A sum of squares for eight Majorana fermions with eight couplings

The γᵢ are Hermitian, with γᵢγⱼ + γⱼγᵢ = 2δᵢⱼ, and act on 16 states, of both fermion parities. A string is a Hermitian product such as iγ₁γ₂, and squares to 1. Enclose the lowest eigenvalue E₀ of
  (a) H = −iγ₄γ₈ − γ₁γ₂γ₄γ₆ + γ₁γ₂γ₄γ₇ + γ₁γ₂γ₅γ₈ − γ₁γ₅γ₆γ₇ + γ₂γ₄γ₅γ₆ − γ₃γ₄γ₅γ₆ + γ₃γ₅γ₆γ₇
  (b) H = iγ₄γ₈ + γ₁γ₂γ₄γ₆ + γ₁γ₂γ₄γ₇ − γ₁γ₂γ₅γ₈ + 2γ₁γ₅γ₆γ₇ − γ₂γ₄γ₅γ₆ − 2γ₃γ₄γ₅γ₆ + 2γ₃γ₅γ₆γ₇

Bounds are rounded outwards (lower ones down, upper ones up). Unless stated otherwise, percentages come from the rounded numbers as printed.

(a) Giving each term its own lowest eigenvalue, E₀ ≥ −8. The aim is to write the energy as a constant plus squares A†A, whose means cannot be negative. Take
  A₁ = 9iγ₄γ₈ − 9γ₁γ₂γ₄γ₆ − 6γ₁γ₅ − 6γ₆γ₇ − 10iγ₁γ₂γ₆γ₈ + 6γ₂γ₄γ₅γ₇
    A₁†A₁ = 370 − 180γ₁γ₂γ₄γ₆ + 180γ₂γ₄γ₅γ₆ + 180γ₁γ₂γ₄γ₇ − 180iγ₄γ₈ − 180γ₁γ₅γ₆γ₇ − 120iγ₁γ₄γ₅γ₆γ₇γ₈
  A₂ = 6γ₁γ₂γ₄γ₇ + 2iγ₂γ₅γ₆γ₈ + 3γ₄γ₅γ₇γ₈ + 3γ₁γ₂γ₃γ₄γ₅γ₆ + 3γ₁γ₂γ₃γ₅γ₆γ₇
    A₂†A₂ = 67 + 24iγ₁γ₄γ₅γ₆γ₇γ₈ + 36γ₁γ₂γ₅γ₈ + 36γ₃γ₅γ₆γ₇ − 36γ₃γ₄γ₅γ₆
Let W = A₁†A₁ + 5A₂†A₂, and compare it with the energy term by term:
operator | coefficient in W | in 180H
iγ₄γ₈ | −180 | −180
γ₁γ₂γ₄γ₆ | −180 | −180
γ₁γ₂γ₄γ₇ | 180 | 180
γ₁γ₂γ₅γ₈ | 5·36 = 180 | 180
γ₁γ₅γ₆γ₇ | −180 | −180
γ₂γ₄γ₅γ₆ | 180 | 180
γ₃γ₄γ₅γ₆ | 5·(−36) = −180 | −180
γ₃γ₅γ₆γ₇ | 5·36 = 180 | 180
iγ₁γ₄γ₅γ₆γ₇γ₈ | −120 + 5·24 = 0 | 0
1 | 370 + 5·67 = 705 | 0
So 180H = W − 705. As ⟨W⟩ ≥ 0, E₀ ≥ −47/12 ≥ −3.9167.

For an upper bound, start from the uniform mixture with γ₁γ₂γ₄γ₆ = γ₃γ₄γ₅γ₆ = γ₁γ₅γ₆γ₇ = 1. With c = cos θ and s = sin θ, U = exp(iθG/2) has U†PU = cP + i·sPG if P anticommutes with G. Apply U in turn for
  G = iγ₁γ₂γ₃γ₄γ₆γ₈, c₁ = 21/29, s₁ = 20/29
  G = γ₁γ₂γ₆γ₈, c₂ = 12/13, s₂ = 5/13
  G = iγ₁γ₃, c₃ = 24/25, s₃ = −7/25
Only products of the fixed strings have nonzero means in the starting state, so ⟨iγ₄γ₈⟩ = s₂ = 5/13, ⟨γ₁γ₂γ₄γ₆⟩ = c₂c₃ = 288/325, ⟨γ₁γ₂γ₄γ₇⟩ = ⟨γ₂γ₄γ₅γ₆⟩ = 0, ⟨γ₁γ₂γ₅γ₈⟩ = −s₁c₂c₃ = −1152/1885, ⟨γ₁γ₅γ₆γ₇⟩ = c₃ = 24/25, ⟨γ₃γ₄γ₅γ₆⟩ = c₁c₂c₃ = 6048/9425, ⟨γ₃γ₅γ₆γ₇⟩ = s₃ = −7/25. This gives ⟨H⟩ = −5/13 − 288/325 − 1152/1885 − 24/25 − 6048/9425 − 7/25 ≤ −3.7636.

Hence −3.9167 ≤ E₀ ≤ −3.7636, a gap of 4.1% of the trial energy's depth below the spectrum's mean (at 0). Numerically (uncertified) E₀ ≈ −3.8531, so the upper bound has 58% of the slack. Of the unrounded lower bound's slack in the ground state, in shares rounded to add up, the squares in turn hold 70%, 30%.

(b) Term by term, E₀ ≥ −11. Take
  A₁ = 2γ₁γ₂γ₄γ₇ − 10γ₂γ₄γ₅γ₆ + 4γ₂γ₃ + 2γ₁γ₅ + 2iγ₁γ₂γ₇γ₈ − 5γ₂γ₃γ₄γ₇ + 2γ₁γ₄γ₆γ₈
    A₁†A₁ = 157 + 40γ₁γ₅γ₆γ₇ + 16γ₁γ₃γ₄γ₇ + 8γ₂γ₄γ₅γ₇ − 8iγ₄γ₈ − 8γ₂γ₆γ₇γ₈ − 80γ₃γ₄γ₅γ₆ + 40γ₁γ₂γ₄γ₆ + 40iγ₁γ₄γ₅γ₆γ₇γ₈ + 100γ₃γ₅γ₆γ₇ − 40γ₁γ₂γ₅γ₈ − 16γ₁γ₂γ₃γ₅ − 8γ₄γ₅γ₆γ₈
  A₂ = 2 + 4iγ₄γ₈ + 2γ₁γ₂γ₅γ₈ + 4γ₃γ₄γ₅γ₆ + 2γ₂γ₃ + 2iγ₁γ₂γ₄γ₅ + iγ₂γ₅γ₆γ₈ + 4iγ₃γ₅γ₆γ₈ + iγ₁γ₂γ₇γ₈ − 4γ₁γ₃γ₄γ₇ − γ₁γ₄γ₆γ₈ + γ₄γ₅γ₇γ₈ + 2γ₂γ₆γ₇γ₈ + 2γ₁γ₂γ₃γ₅γ₆γ₇
    A₂†A₂ = 92 + 56iγ₄γ₈ − 8γ₁γ₂γ₅γ₈ − 16γ₃γ₄γ₅γ₆ − 16γ₁γ₃γ₄γ₇ + 8γ₂γ₆γ₇γ₈ − 48γ₂γ₄γ₅γ₆ + 48γ₁γ₂γ₄γ₇ + 52γ₁γ₅γ₆γ₇ − 40iγ₁γ₄γ₅γ₆γ₇γ₈
  A₃ = 2γ₁γ₂γ₄γ₆ + γ₁γ₂γ₅γ₈ + 2γ₃γ₄γ₅γ₆
    A₃² = 9 + 4γ₄γ₅γ₆γ₈ + 8γ₁γ₂γ₃γ₅
Let W = A₁†A₁ + A₂†A₂ + 2A₃²:
operator | in W | in 48H
iγ₄γ₈ | −8 + 56 = 48 | 48
γ₁γ₂γ₄γ₆ | 40 | 48
γ₁γ₂γ₄γ₇ | 48 | 48
γ₁γ₂γ₅γ₈ | −40 − 8 = −48 | −48
γ₁γ₅γ₆γ₇ | 40 + 52 = 92 | 96
γ₂γ₄γ₅γ₆ | −48 | −48
γ₃γ₄γ₅γ₆ | −80 − 16 = −96 | −96
γ₃γ₅γ₆γ₇ | 100 | 96
γ₁γ₃γ₄γ₇ | 16 − 16 = 0 | 0
γ₂γ₄γ₅γ₇ | 8 | 0
γ₂γ₆γ₇γ₈ | −8 + 8 = 0 | 0
iγ₁γ₄γ₅γ₆γ₇γ₈ | 40 − 40 = 0 | 0
γ₁γ₂γ₃γ₅ | −16 + 2·8 = 0 | 0
γ₄γ₅γ₆γ₈ | −8 + 2·4 = 0 | 0
1 | 157 + 92 + 2·9 = 267 | 0
So 48H = W − 267 + 8γ₁γ₂γ₄γ₆ + 4γ₁γ₅γ₆γ₇ − 4γ₃γ₅γ₆γ₇ − 8γ₂γ₄γ₅γ₇. As ⟨W⟩ ≥ 0 and no string's mean exceeds 1 in size, E₀ ≥ (−267 − 8 − 4 − 4 − 8)/48 = −97/16 = −6.0625.

For an upper bound, start from the uniform mixture with γ₁γ₂γ₄γ₆ = γ₁γ₅γ₆γ₇ = −1, γ₃γ₄γ₅γ₆ = 1. Apply U in turn for
  G = iγ₄γ₇, c₁ = 12/13, s₁ = −5/13
  G = iγ₁γ₂γ₃γ₄γ₆γ₈, c₂ = 12/13, s₂ = −5/13
  G = γ₁γ₂γ₆γ₈, c₃ = 24/25, s₃ = 7/25
Then ⟨iγ₄γ₈⟩ = −c₁s₃ = −84/325, ⟨γ₁γ₂γ₄γ₆⟩ = −c₁c₃ = −288/325, ⟨γ₁γ₂γ₄γ₇⟩ = ⟨γ₂γ₄γ₅γ₆⟩ = 0, ⟨γ₁γ₂γ₅γ₈⟩ = −c₁s₂c₃ = 288/845, ⟨γ₁γ₅γ₆γ₇⟩ = −c₁ = −12/13, ⟨γ₃γ₄γ₅γ₆⟩ = c₁c₂c₃ = 3456/4225, ⟨γ₃γ₅γ₆γ₇⟩ = s₁c₃ = −24/65. This gives ⟨H⟩ = −84/325 − 288/325 − 288/845 + 2·(−12/13) − 2·(3456/4225) + 2·(−24/65) ≤ −5.7060.

Hence −6.0625 ≤ E₀ ≤ −5.7060, a gap of 6.2% of the trial energy's depth below the spectrum's mean (at 0). Numerically E₀ ≈ −5.8326, so the lower bound has 64% of the slack. The squares hold 9%, 16%, 1%, and the leftover terms 74%.